XY triangular-lattice fragment of seven spins with a mode that stretches three bonds

With Pauli matrices X, Y, Z, and no cut-off on the quanta, whose energy is the unit,
H = h + a†a + gV(a + a†), g = 0.2,
h = 0.5(X₁X₂ + Y₁Y₂ + X₂X₃ + Y₂Y₃ + X₃X₄ + Y₃Y₄ + X₃X₅ + Y₃Y₅ + X₃X₆ + Y₃Y₆ + X₄X₅ + Y₄Y₅ + X₄X₆ + Y₄Y₆ + X₆X₇ + Y₆Y₇),
V = X₂X₃ + Y₂Y₃ + X₄X₅ + Y₄Y₅ + X₆X₇ + Y₆Y₇.
Enclose the lowest energy E.

Bounds are rounded outwards (lower ones down, upper ones up). Gaps come from the printed numbers.

h has the lowest level −4.0423. With |A|² = A†A, dropping |a + gV|² leaves h − 0.04V² ≥ −5.051, where
V² = 6 − 2(Z₂Z₃ + Z₄Z₅ + Z₆Z₇) + 2(X₂X₃X₄X₅ + X₂X₃Y₄Y₅ + Y₂Y₃X₄X₅ + Y₂Y₃Y₄Y₅ + X₂X₃X₆X₇ + X₂X₃Y₆Y₇ + Y₂Y₃X₆X₇ + Y₂Y₃Y₆Y₇ + X₄X₅X₆X₇ + X₄X₅Y₆Y₇ + Y₄Y₅X₆X₇ + Y₄Y₅Y₆Y₇).
The bound ignores the commutators
C = [h, V] = i(X₁Z₂Y₃ − Y₁Z₂X₃ − X₂Z₃Y₄ + Y₂Z₃X₄ − X₂Z₃Y₅ + Y₂Z₃X₅ − X₂Z₃Y₆ + Y₂Z₃X₆ + X₃Y₄Z₅ + X₃Z₄Y₅ − Y₃X₄Z₅ − Y₃Z₄X₅ + X₃Z₆Y₇ − Y₃Z₆X₇ − Z₄X₅Y₆ + Z₄Y₅X₆ + X₄Z₆Y₇ − Y₄Z₆X₇),
D = [V, C] = −2(X₁X₂ + Y₁Y₂) − 4(X₃X₄ + Y₃Y₄ + X₃X₅ + Y₃Y₅ + X₃X₆ + Y₃Y₆ + X₄X₆ + Y₄Y₆) + 4(X₂Z₃X₄Z₅ + X₂Z₃Z₄X₅ + Y₂Z₃Y₄Z₅ + Y₂Z₃Z₄Y₅ + X₂Z₃Z₆X₇ + Y₂Z₃Z₆Y₇ + Z₄X₅Z₆X₇ + Z₄Y₅Z₆Y₇),
C†C = 18 − 2(Z₁Z₃ + Z₂Z₄ + Z₂Z₅ + Z₂Z₆ − X₃X₄ − Y₃Y₄ + Z₃Z₄ + Z₃Z₅ − X₃X₆ − Y₃Y₆ + Z₃Z₇ − X₄X₆ − Y₄Y₆ + Z₄Z₇ − X₅X₆ − Y₅Y₆ + Z₅Z₆) + 4(X₄X₅ + Y₄Y₅) + 2(X₁X₂X₃X₄ + X₁Y₂X₃Y₄ + Y₁X₂Y₃X₄ + Y₁Y₂Y₃Y₄ + X₁X₂X₃X₅ + X₁Y₂X₃Y₅ + Y₁X₂Y₃X₅ + Y₁Y₂Y₃Y₅ + X₁X₂X₃X₆ + X₁Y₂X₃Y₆ + Y₁X₂Y₃X₆ + Y₁Y₂Y₃Y₆ − X₁Z₂X₄Z₅ − X₁Z₂Z₄X₅ − Y₁Z₂Y₄Z₅ − Y₁Z₂Z₄Y₅ − X₁Z₂Z₆X₇ − Y₁Z₂Z₆Y₇ + X₂Y₃X₄Y₅ + X₂Y₃Y₄X₅ + X₂Z₃Z₄X₅ + Y₂X₃X₄Y₅ + Y₂X₃Y₄X₅ + Y₂Z₃Z₄Y₅ − X₂Z₃Z₄X₆ − Y₂Z₃Z₄Y₆ + X₂X₃X₆X₇ + X₂Y₃X₆Y₇ + X₂Z₃Z₆X₇ + Y₂X₃Y₆X₇ + Y₂Y₃Y₆Y₇ + Y₂Z₃Z₆Y₇ + X₃X₄X₅X₆ + X₃X₄Y₅Y₆ + Y₃Y₄X₅X₆ + Y₃Y₄Y₅Y₆ − X₃Z₅Z₆X₇ − Y₃Z₅Z₆Y₇ + X₄X₅X₆X₇ + X₄Y₅Y₆X₇ + X₄Z₅Z₆X₇ + Y₄X₅X₆Y₇ + Y₄Y₅Y₆Y₇ + Y₄Z₅Z₆Y₇ + Z₄X₅Z₆X₇ + Z₄Y₅Z₆Y₇) + 4(X₂X₃X₄X₅ − X₂X₃Z₄Z₅ + Y₂Y₃Y₄Y₅ − Y₂Y₃Z₄Z₅) − 2(X₁Z₂Y₃Z₄X₅Y₆ − X₁Z₂Y₃Z₄Y₅X₆ − Y₁Z₂X₃Z₄X₅Y₆ + Y₁Z₂X₃Z₄Y₅X₆ − X₁Z₂Y₃X₄Z₆Y₇ + X₁Z₂Y₃Y₄Z₆X₇ + Y₁Z₂X₃X₄Z₆Y₇ − Y₁Z₂X₃Y₄Z₆X₇ + X₂Z₃X₄Y₅Z₆Y₇ − X₂Z₃Y₄Y₅Z₆X₇ − Y₂Z₃X₄X₅Z₆Y₇ + Y₂Z₃Y₄X₅Z₆X₇).

Eigenstates have ⟨[H, Va]⟩ = ⟨(C − V)a − gV²⟩ = 0. Adding cg times this and its adjoint turns the square into |a + g(1 − c)V − gcC|², and leaves h − g²[(1 + c²)V² − c(1 − c)D + c²C†C]. Its lowest level, a lower bound on E for any c, is at least −5.039 at c = 0.03, −5.033 at 0.05, −5.028 at 0.1, −5.035 at 0.15 and −5.055 at 0.2 (near the best of eleven values tried, 50 ms in all). For c = 0.1 the operator is
h − 0.0404V² + 0.0036D − 0.0004C†C.

The adiabatic bound works with the coordinate q = (a + a†)/2 instead. The zero-point energy of an oscillator of frequency κ gives a†a ≥ (1 − κ²)q² − (1 − κ)/2, and what is left can be minimized at each q. The lowest level of h + 0.4qV is concave in q, so it lies above its chords, and its slope is at most 2.4 in size. At q = −1.4, −1.2, …, 1.4 it is at least −3.021, −3.003, −3.052, −3.156, −3.308, −3.506, −3.751, −4.043, −4.377, −4.744, −5.135, −5.545, −5.967, −6.399, −6.839. With κ = 0.2 the worst piece is −3.807 − 2.16q + 0.96q² − 0.4, at q ≈ 1.125, so E ≥ −5.422. A finer and wider grid gives −5.421 at κ = 0.2, and a coherent state at q = 1.1 gives E ≤ −4.971.

Ritz gives −4.565 with 1 quantum, −4.811 with 2, −4.970 with 4 and −4.992487 with 8. From below, E ≥ x if every 128×128 pivot Fₙ = h + n − x − (n + 1)g²VFₙ₊₁⁻¹V is positive, where a completed square shows Fₙ ≥ n/2 for large n. With that and Ritz at 20 quanta, E is in [−4.9925324, −4.9925323] (0.3 s). Relative to the shift from h's level (≈ 0.950) the gaps are 6.2% (square), 3.7% (commutator) and 45% (adiabatic).

uncertified means | h | V² | D | C†C
lowest level at c = 0 | −3.88 | 29.33 | 12.00 | 18.68
at c = 0.1 | −3.86 | 29.75 | 11.46 | 18.67
Ritz state, with ⟨a†a⟩ ≈ 1.1 | −3.82 | 30.20 | 10.71 | 19.01

As g varies, with the lower bounds on the left:
g | square | commutator (c) | adiabatic (κ) | E | coherent state
0.05 | −4.093 | −4.090 (0.15) | −4.260 (0.8) | [−4.087, −4.086] | −4.082
0.1 | −4.256 | −4.246 (0.15) | −4.533 (0.55) | [−4.232, −4.231] | −4.218
0.15 | −4.563 | −4.546 (0.1) | −4.902 (0.35) | [−4.519, −4.518] | −4.497
0.2 | −5.051 | −5.028 (0.1) | −5.421 (0.2) | [−4.993, −4.992] | −4.971
0.3 | −6.634 | −6.612 (0.05) | −7.043 (0.1) | [−6.574, −6.573] | −6.561
0.4 | −9.024 | −9.005 (0.05) | −9.458 (0.05) | [−8.974, −8.973] | −8.967